The vertical singlet–triplet gap of 3-hydroxyfuran, by partitioning

3-Hydroxyfuran, C₄H₄O₂, is the planar ring O–CH–C(OH)–CH–CH, numbered 1 to 5 in that order, with O6 on C3. The ring atoms lie on a circle in the yz plane, with z pointing from its centre to O1 and numbers increasing from +z towards +y, and outside bonds are radial (120° angles within substituents, O–H turned towards the next ring atom). It has O1–C2 = 1.35, C2–C3 = 1.38, C3–C4 = 1.44, C4–C5 = 1.38, C5–O1 = 1.34, C3–O6 = 1.34, C–H = 1.09 and O–H = 0.97 Å. Ĥ is the Coulomb Hamiltonian of 8 π electrons (36 more are frozen) in 6 orbitals: π₁² π₂² π₃² π₄² of Hartree–Fock (RHF) in cc-pVDZ, and the 2 virtual π combinations closest to the STO-3G space. Its rounded integrals define a finite-basis problem, not the continuum one. Energies are in mEh, with totals counted from E(RHF) = −303.490 Eh. The Fock levels are π₁ −642 (52% on O1), π₂ −571 (71% on O6), π₃ −368 (47% on C4), π₄ −301 (45% on C2), π₅ 255 (37% on C5) and π₆ 360 (41% on C3). Percentages are uncertified weights of orbitals on atoms and, below, of vectors in excitations i → a of the RHF determinant (only the largest are listed). The active orbitals are then relaxed to minimize the mean energy of the two states below (CASSCF), and keep their names.

Bound G = E(triplet) − E(singlet) between the lowest states of each spin in these orbitals (labels in Cs), from growing sets of perturbatively selected configurations. Bounds are rounded outwards. Widths are taken from the printed bounds; other table entries, intermediate steps and diagnostics use unrounded values.

As an exception, the bounds on G come from the printed bounds on the two energies. The Ritz bound U is rounded up.

Each set starts from the heaviest configuration in its spin's lowest state, as found by an untimed diagonalization. The kept configurations give a Ritz bound U, with residual r. Replacing Ĥ's block among the others by anything smaller gives a lower bound, as a small Schur complement. Two choices are a flat floor q, and a scaled diagonal U + κ(D − U), with D each configuration's mean energy. The best q and κ are found from that whole block, and proved by Cholesky factorizations. For small r, the scaled bound is usually about U − e₂/κ, where e₂ = Σr²/(D − U) is the second-order correction.

The singlet (105 ¹A′ states) starts from RHF's occupations. Its largest second-order terms are 11.0 (π₄² → π₅²), 10.1 (π₃ π₄ → π₅ π₆) and 6.40 (π₃² → π₅²). With a residual norm of 193.46 and q = 194, the flat bound is 98.08 − √(95.92² + 193.46²) ≈ −117.9.
kept | ms | U | ‖r‖ | q | flat bound | e₂ | κ | scaled bound | state that limits κ
1 | 4 | 2.2 | 193 | 194 | −117.9 | 49.3 | 0.38 | −93.8 | 23% π₃ → π₅
4 | 3 | −20.5 | 158 | 256 | −93.4 | 27.8 | 0.55 | −67.1 | 32% π₃ → π₅
7 | 3 | −32.4 | 126 | 264 | −81.7 | 16.0 | 0.61 | −58.6 | 29% π₃ → π₅
15 | 3 | −44.3 | 82.3 | 270 | −66.2 | 5.52 | 0.63 | −53.3 | 23% π₃ → π₅
28 | 3 | −47.9 | 55.9 | 310 | −58.2 | 2.16 | 0.67 | −51.4 | 29% π₃ → π₅
47 | 4 | −50.09 | 19.5 | 501 | −50.85 | 0.235 | 0.71 | −50.44 | 22% π₂ → π₅
With 28 kept, the scaled bound is 1.1 under the uncertified −50.341, and the flat one 7.9. Plain U − e₂ is no bound: with 1 kept it gives −47.1, above that −50.341.

The triplet (105 ³A′ states) starts from π₄ → π₅. Left outside is a state that is 63% π₃ → π₅, too low for a useful κ. With a residual norm of 161.89 and q = 150, the flat bound is 152.40 − √(2.40² + 161.89²) ≈ −9.6.
kept | ms | U | ‖r‖ | q | flat bound | e₂ | κ | scaled bound | state that limits κ
1 | 2 | 154.9 | 162 | 150 | −9.6 | – | – | – | 63% π₃ → π₅
3 | 3 | 135.7 | 156 | 229 | 19.0 | 37.9 | 0.39 | 62.0 | 63% π₄ → π₆
7 | 3 | 118.4 | 128 | 404 | 67.9 | 20.2 | 0.60 | 85.5 | 23% π₃ π₄ → π₅ π₆
15 | 3 | 104.6 | 97.2 | 438 | 76.4 | 10.0 | 0.65 | 88.6 | 18% π₂ → π₆
30 | 3 | 96.4 | 54.5 | 442 | 86.7 | 2.37 | 0.67 | 92.6 | 30% π₂ π₄ → π₅ π₆
47 | 4 | 94.7 | 32.8 | 693 | 92.6 | 0.833 | 0.71 | 93.3 | 50% π₂ π₄ → π₅ π₆
With 30 kept, the scaled bound is 1.1 under the uncertified 93.682, and the flat one 7.0. Plain U − e₂ is no bound: with 3 kept it gives 97.8, above that 93.682. Ignoring the signs outside the kept 30, as Gershgorin's discs do, would cut κ from 0.67 to 0.01.

Row by row, with the better lower bound, G lies in [−11.8, 248.7], [82.5, 202.8], [117.9, 177.0], [132.9, 157.9], [140.5, 147.8] and [143.39, 145.14]. The last is [3.901, 3.950] eV, with a width of 1.2% of the uncertified |G| = 144.0 mEh. In this space the singlet is lower, as row 2 is the first to show.